Is there a gap in a qubit chain with the move 001 ↔ 010 ↔ 100?

Each site of an infinite chain has the states |0⟩, |1⟩, and H = Σhᵢ, where hᵢ acts on 3 consecutive sites as 3P₁ + P₂, with orthogonal projectors on
P₁: |001⟩ − |010⟩ + 2|100⟩
P₂: |111⟩
Bound Δ, the infimum of the positive spectrum over all finite defects and domain walls between zero-energy states.

All bounds are rounded outwards (lower ones down, upper ones up).

The moves conserve the count N(1). Up to period 3, the repeating patterns on which no term acts are 0 and 011.

Upper bounds. H maps a finite defect in such patterns only to other shapes and positions of it, and any positive level among these is at least Δ (z is the Bloch phase per step, tried at ±1). A search of hundreds of defects for low levels gave these examples:
- …000 1 000… only hops, in steps of 1. On it 2H = 6 − 3z − 3z⁻¹ + 2z² + 2z⁻². At z = 1 this is 2.
- …011011 101101… cannot move. On it H = 1.
- …110110 011011… reaches more than 1000 shapes. Keeping 3, 10, 40, 200, 1000 of them, always adding the narrowest neighbour (widths up to 3, 6, 7, 10, 13), and minimizing ⟨H²⟩/⟨H⟩, which ignores zero modes, gives Δ ≤ 1.23, 0.0941, 0.0344, 0.0333, 0.0332, the last at z = 1.

On 4 sites, h₁+h₂ splits the strings on which it acts into connected classes:
0001 0010 0100 1000: [[1,−1,2,0], [−1,2,−3,2], [2,−3,5,−2], [0,2,−2,4]]/2, eigenvalues 0 (×2), 3/2, 9/2
0011 0101 1001 1010 1100: [[1,−1,2,0,0], [−1,1,−2,0,0], [2,−2,5,−1,2], [0,0,−1,1,−2], [0,0,2,−2,4]]/2, eigenvalues 0 (×3), 2, 4
0111 (and 1 more with this spectrum): 1
1111: 2

On 5 sites, h₁+h₂+h₃ has these classes:
00001 00010 00100 01000 10000: [[1,−1,2,0,0], [−1,2,−3,2,0], [2,−3,6,−3,2], [0,2,−3,5,−2], [0,0,2,−2,4]]/2, characteristic polynomial x²(x − 2)(2x² − 14x + 15), eigenvalues 0 (×2), (7 − √19)/2, 2, (7 + √19)/2
the 10 strings connected to 00011: characteristic polynomial x⁴(64x⁶ − 1152x⁵ + 8064x⁴ − 27936x³ + 50384x² − 44760x + 15191), eigenvalues 0 (×4), 0.899, 1.71, 1.88, 3.00, …
00111 01011 10011 10101 11001 11010 11100: [[3,−1,2,0,0,0,0], [−1,1,−2,0,0,0,0], [2,−2,5,−1,2,0,0], [0,0,−1,1,−2,0,0], [0,0,2,−2,5,−1,2], [0,0,0,0,−1,1,−2], [0,0,0,0,2,−2,6]]/2, characteristic polynomial x²(x − 2)(2x⁴ − 18x³ + 47x² − 31x + 4), eigenvalues 0 (×2), 0.170, 0.732, 2, 3.48, …
01110 (and 2 more with this spectrum): 1
01111 (and 1 more with this spectrum): 2
11111: 3

Lower bounds. Let εₘ be the least nonzero level of m consecutive terms with open ends. Terms more than 2 apart commute, so their products are ≥ 0, and ‖h‖ ≤ 3. Squaring the block and adding its translates, as Knabe did, then gives Δ ≥ (mεₘ − 2² × 3)/(m − 2), which no length below makes positive. A semidefinite program also looks for a γ for which H² − γH splits into positive m-term pieces and positive distant products, so Δ ≥ γ.
m | largest matrix | εₘ ≥ | in the class of | unknowns in the program | γ | seconds
3 | 10 | 0.1700 | 00111 | 9 | fails (≈ −1.1) | 0.02
4 | 20 | 0.00751 | 000111 | 48 | fails (≈ −0.82) | 0.03
5 | 35 | 0.00709 | 0001111 | 258 | fails (≈ −0.22) | 0.07
6 | 70 | 0.00674 | 00011111 | 1211 | fails (≈ −0.099) | 0.8
7 | 126 | 0.00647 | 000000111 | 5235 | fails (≈ −0.032) | 24
8 | 252 | 0.00635 | 0000001111 | – | not run | 0.2

So Δ ≤ 0.0332, and none of these lower bounds is positive.